A lower bound worked in full for H₂AsO with As–O at 3.4 Å, (5e, 4o)

The model geometry is Cs, with these bond lengths in Å: As–O 1.68; each As–H 1.53. Angles: H1–As–H2 99°, H1–As–O 107°. From there As–O is set to 3.4 Å, the pieces moving rigidly. H is the Coulomb Hamiltonian of 5 electrons in the 4 natural orbitals of a ²A′ CASSCF/cc-pVDZ solution, with 19 inner orbitals (14 a′, 5 a″) kept full.

Orbitals (Cs labels; main atomic weights):
1 (a″): π*(As–O); O 2p 82%, H 1s 10%
2 (a′): σ(As–O); O 2p 52%, As 4p 47%
3 (a′): O 2p
4 (a′): σ*(As–O); As 4p 53%, O 2p 47%

With E_pq = Σ_σ a†_pσ a_qσ, and leaving out the constant energy of the nuclei and inner orbitals, H = Σ h_pq E_pq + ½ Σ (pq|rs)(E_pq E_rs − δ_qr E_ps). The integrals below, rounded to whole millihartrees (mEh), define this finite model, whose lower bounds say nothing about the continuum. Those not related to them by permutation symmetry are zero.
h₁₁ = −2528, h₂₂ = −1945, h₃₃ = −2760, h₄₄ = −1873, h₂₃ = 1, h₂₄ = −856
(11|11) = 586, (22|22) = 387, (33|33) = 827, (44|44) = 389, (11|22) = 409, (11|33) = 621, (11|44) = 403, (22|33) = 457, (22|44) = 387, (33|44) = 448
(12|12) = 18, (13|13) = 33, (14|14) = 18, (23|23) = 21, (24|24) = 220, (34|34) = 21
(11|24) = 216, (12|14) = 15, (22|24) = 115, (23|34) = 21, (24|33) = 291, (24|44) = 104

Enclose its lowest doublet energy E by a trial state and a certificate short enough to check.

Energy bounds are rounded outwards (lower ones down, upper ones up), and floors on eigenvalues and the certificate's constant are rounded down. Gaps come from the printed energies.

The determinant Φ with occupations |2210⟩ has E₀ = 2h₁₁ + 2h₂₂ + h₃₃ + (11|11) + (22|22) + 4(11|22) + 2(11|33) + 2(22|33) − 2(12|12) − (13|13) − (23|23) = −7031. These orthogonal functions have its spin:
E₄₂²Φ/2, with coupling to Φ (24|24) = 220, lies −2h₂₂ + 2h₄₄ − (22|22) + (44|44) − 4(11|22) + 4(11|44) − 2(22|33) + 2(33|44) + 2(12|12) − 2(14|14) + (23|23) − (34|34) = 104 above it
E₃₂E₄₃Φ, with squared norm 2 and coupling to Φ −h₂₄ − 2(11|24) + (12|14) − (22|24) + 2(23|34) − (24|33) = 75
On Φ and these, H − E₀ has the lower triangle [0; 220, 104; 75, 23, −55]. The coefficients 1, −0.76, −0.19 give E ≤ −7031 − 298.1727/1.6498 ≤ −7211.73. Full CI, which is numerically exact, gives E ≤ −7224.671, so the correlation energy E₀ − E is 193.671 mEh.

On 5 electrons, H is a sum over pairs of K = (h + h′)/4 + v, where h and h′ act on the pair's two electrons and v is their repulsion. A doublet has on average 4 singlet and 6 triplet pairs. Each costs at least K's lowest eigenvalue for its spin (the D condition). The normalized pair 11 has 2×(−2528)/4 + 586 = −678.0, and 12 has (−2528 − 1945)/4 + 409 ± 18. Here are K's blocks, as rounded lower triangles, each with a floor on its eigenvalues that was proved by exact elimination.
Singlet 11, 22, 23, 24, 33, 34, 44: [−678.0; 18.0, −585.5; 0, 0.4, −698.3; 21.2, −140.0, 0, −347.5; 33.0, 21.0, 0.4, 29.7, −553.0; 0, 0, 98.0, 0.3, 0, −689.3; 18.0, 220.0, 0, −155.6, 21.0, 0, −547.5] ≥ −792.0
Singlet 12, 13, 14: [−691.3; 0.3, −668.0; 17.0, 0, −679.3] ≥ −703.4
Triplet 12, 13, 14: [−727.3; 0.3, −734.0; −13.0, 0, −715.3] ≥ −735.7
Triplet 23, 24, 34: [−740.3; 0, −787.5; −56.0, 0.3, −731.3] ≥ −792.0
So E ≥ −4×792.0 − 6×792.0 = −7920.0, a gap of 359% of the correlation energy.

Holes give the Q condition. The full shell has the Fock elements F₁₁ = −2528 + 586 + 2×409 − 18 + 2×621 − 33 + 2×403 − 18 = 855, F₂₂ = −1945 + 387 + 2×409 − 18 + 2×457 − 21 + 2×387 − 220 = 689, F₃₃ = −2760 + 827 + 2×621 − 33 + 2×457 − 21 + 2×448 − 21 = 1044, F₄₄ = −1873 + 389 + 2×403 − 18 + 2×387 − 220 + 2×448 − 21 = 733, F₂₃ = 1 and F₂₄ = 341, and the energy tr(h + F) = −5785. Its 3 holes have −F for h and the same repulsion, and form 1.5 singlet and 1.5 triplet pairs.
Singlet 11, 22, 23, 24, 33, 34, 44: [−269.0; 18.0, −302.0; 0, −0.7, −388.5; 21.2, −78.5, 0, −104.0; 33.0, 21.0, −0.7, 29.7, −217.0; 0, 0, 141.5, −0.5, 0, −419.5; 18.0, 220.0, 0, −94.0, 21.0, 0, −344.0] ≥ −546.5
Singlet 12, 13, 14: [−345.0; −0.5, −295.5; 60.5, 0, −373.0] ≥ −421.1
Triplet 12, 13, 14: [−381.0; −0.5, −361.5; 30.5, 0, −409.0] ≥ −428.6
Triplet 23, 24, 34: [−430.5; 0, −544.0; −99.5, −0.5, −461.5] ≥ −546.8
So E ≥ −5785 − 1.5×546.5 − 1.5×546.8 ≥ −7425.0, a gap of 103%.

Subtracting squares first does better. Let γ_pq = ⟨E_pq⟩ and Γ_pq,rs = Σ_στ ⟨a†_pσ a†_qτ a_sτ a_rσ⟩ = Γ_qp,sr = Γ_rs,pq in a real state, so that ⟨H⟩ = Σ h_pq γ_pq + ½ Σ (pr|qs) Γ_pq,rs. ‖B‖² is ⟨B†B⟩ summed over any spin components, and P†_pq = a†_p↑a†_q↓ + a†_q↑a†_p↓ (one term if p = q).
s₁ = ‖E₂₄ + 0.79E₄₂ + 0.57E₃₃ − 0.6‖² = 0.36 + 0.6241γ₂₂ − 0.3591γ₃₃ + γ₄₄ − 2.148γ₂₄ + 1.6241Γ₂₄,₄₂ + 0.3249Γ₃₃,₃₃ + 1.58Γ₂₂,₄₄ + 2.0406Γ₂₃,₄₃
s₂ = ‖P†₂₄ − 0.71P†₂₂ − 0.55P†₄₄‖² = 2.8066 − 1.5041γ₂₂ − 1.3025γ₄₄ + 2.52γ₂₄ + 0.25205Γ₂₂,₂₂ + Γ₂₄,₂₄ + Γ₂₄,₄₂ + 0.15125Γ₄₄,₄₄ − 1.42Γ₂₂,₂₄ + 0.3905Γ₂₂,₄₄ − 1.1Γ₂₄,₄₄
s₃ = ‖P†₂₃ + 0.9P†₃₄‖² = 3.62 − γ₂₂ − 1.81γ₃₃ − 0.81γ₄₄ − 1.8γ₂₄ + Γ₂₃,₂₃ + Γ₂₃,₃₂ + 0.81Γ₃₄,₃₄ + 0.81Γ₃₄,₄₃ + 1.8Γ₂₃,₃₄ + 1.8Γ₂₃,₄₃
s₄ = ‖P†₁₃‖² = 2 − γ₁₁ − γ₃₃ + Γ₁₃,₁₃ + Γ₁₃,₃₁
s₅ = ‖E₁₂ + 0.88E₁₄ + 0.18E₄₁‖² = 0.0324γ₁₁ + γ₂₂ + 0.7744γ₄₄ + 1.76γ₂₄ + Γ₁₂,₂₁ + 0.8068Γ₁₄,₄₁ + 0.36Γ₁₁,₂₄ + 0.3168Γ₁₁,₄₄ + 1.76Γ₁₂,₄₁
s₆ = ‖P†₃₃ + 0.27P†₁₁‖² = 1.0729 − 0.0729γ₁₁ − γ₃₃ + 0.03645Γ₁₁,₁₁ + 0.5Γ₃₃,₃₃ + 0.27Γ₁₁,₃₃
s₇ = ‖P†₂₂ + 0.88P†₄₄ + 0.67P†₁₁‖² = 2.2233 − 0.4489γ₁₁ − γ₂₂ − 0.7744γ₄₄ + 0.22445Γ₁₁,₁₁ + 0.5Γ₂₂,₂₂ + 0.3872Γ₄₄,₄₄ + 0.67Γ₁₁,₂₂ + 0.5896Γ₁₁,₄₄ + 0.88Γ₂₂,₄₄
s₈ = ‖P†₁₄‖² = 2 − γ₁₁ − γ₄₄ + Γ₁₄,₁₄ + Γ₁₄,₄₁
s₉ = ‖E₁₄ − 0.86E₁₂ − 0.08E₄₁‖² = 0.0064γ₁₁ + 0.7396γ₂₂ + γ₄₄ − 1.72γ₂₄ + 0.7396Γ₁₂,₂₁ + 1.0064Γ₁₄,₄₁ + 0.1376Γ₁₁,₂₄ − 0.16Γ₁₁,₄₄ − 1.72Γ₁₂,₄₁

In ⟨H⟩ − 53s₁ − 53s₂ − 19.1s₃ − 33.8s₄ − 18s₅ − 99.3s₆ − 38s₇ − 3.4s₈ − s₉, these coefficients change:
constant: −0.36×53 − 2.8066×53 − 3.62×19.1 − 2×33.8 − 1.0729×99.3 − 2.2233×38 − 2×3.4 ≥ −502.4
γ₁₁: −2528 + 33.8 − 0.0324×18 + 0.0729×99.3 + 0.4489×38 + 3.4 − 0.0064×1 ≈ −2467.09
γ₂₂: −1945 − 0.6241×53 + 1.5041×53 + 19.1 − 18 + 38 − 0.7396×1 ≈ −1860
γ₃₃: −2760 + 0.3591×53 + 1.81×19.1 + 33.8 + 99.3 ≈ −2573.3
γ₄₄: −1873 − 53 + 1.3025×53 + 0.81×19.1 − 0.7744×18 + 0.7744×38 + 3.4 − 1 ≈ −1823.61
γ₂₄: −1712 + 2.148×53 − 2.52×53 + 1.8×19.1 − 1.76×18 + 1.72×1 ≈ −1727.3
Γ₁₁,₁₁: 293 − 0.03645×99.3 − 0.22445×38 ≈ 280.85
Γ₁₂,₂₁: 18 − 18 − 0.7396×1 ≈ −0.74
Γ₁₃,₁₃: 621 − 33.8 = 587.2
Γ₁₃,₃₁: 33 − 33.8 = −0.8
Γ₁₄,₁₄: 403 − 3.4 = 399.6
Γ₁₄,₄₁: 18 − 0.8068×18 − 3.4 − 1.0064×1 ≈ −0.93
Γ₂₂,₂₂: 193.5 − 0.25205×53 − 0.5×38 ≈ 161.14
Γ₂₃,₂₃: 457 − 19.1 = 437.9
Γ₂₃,₃₂: 21 − 19.1 = 1.9
Γ₂₄,₂₄: 387 − 53 = 334
Γ₂₄,₄₂: 220 − 1.6241×53 − 53 ≈ 80.92
Γ₃₃,₃₃: 413.5 − 0.3249×53 − 0.5×99.3 ≈ 346.63
Γ₃₄,₃₄: 448 − 0.81×19.1 ≈ 432.53
Γ₃₄,₄₃: 21 − 0.81×19.1 ≈ 5.53
Γ₄₄,₄₄: 194.5 − 0.15125×53 − 0.3872×38 ≈ 171.77
Γ₁₁,₂₂: 18 − 0.67×38 = −7.46
Γ₁₁,₂₄: 30 − 0.36×18 − 0.1376×1 ≈ 23.38
Γ₁₁,₃₃: 33 − 0.27×99.3 ≈ 6.19
Γ₁₁,₄₄: 18 − 0.3168×18 − 0.5896×38 + 0.16×1 ≈ −9.95
Γ₁₂,₄₁: 30 − 1.76×18 + 1.72×1 = 0.04
Γ₂₂,₂₄: 230 + 1.42×53 = 305.26
Γ₂₂,₄₄: 220 − 1.58×53 − 0.3905×53 − 0.88×38 ≈ 82.12
Γ₂₃,₃₄: 42 − 1.8×19.1 = 7.62
Γ₂₃,₄₃: 582 − 2.0406×53 − 1.8×19.1 ≈ 439.47
Γ₂₄,₄₄: 208 + 1.1×53 = 266.3
Sharing each, unrounded, among its equal moments gives new integrals, and a new K.
Singlet 11, 22, 23, 24, 33, 34, 44: [−671.84; −7.46, −607.72; 0, 0.35, −668.52; 16.53, −89.49, 0, −505.98; 6.19, 21.00, 0.35, 29.70, −593.39; 0, 0, 7.63, 0.25, 0, −661.17; −9.95, 82.12, 0, −117.04, 21.00, 0, −568.26] ≥ −674.03
Singlet 12, 13, 14: [−673.51; 0.25, −673.70; 0.11, 0, −674.00] ≥ −674.04
Triplet 12, 13, 14: [−672.03; 0.25, −672.10; 0.07, 0, −672.15] ≥ −672.33
Triplet 23, 24, 34: [−672.32; 0, −667.82; −0.01, 0.25, −672.23] ≥ −672.33
So E ≥ −502.4 − 4×674.04 − 6×672.33 = −7232.54, a gap of 4.1%, and with the short trial state −7232.54 ≤ E ≤ −7211.73.

What each square buys, with the weights optimized afresh each time:
square | E ≥ with those up to it | E ≥ with all but it
s₁ | −7475 | −7459
s₂ | −7418.4 | −7382.0
s₃ | −7383.9 | −7275.7
s₄ | −7365.9 | −7279.7
s₅ | −7344.9 | −7322.9
s₆ | −7262.0 | −7344.7
s₇ | −7235.4 | −7262.0
s₈ | −7232.1 | −7234.5
s₉ | −7230.9 | −7232.1

A semidefinite program over all squares of aa, a†a† and a†a (DQG) certifies −7225.566 (a gap of 0.46%, in 0.02 s). Adding T1 and T2′, the sums of two squares of cubic operators whose three-electron terms cancel, gives −7224.672 (exact but for rounding).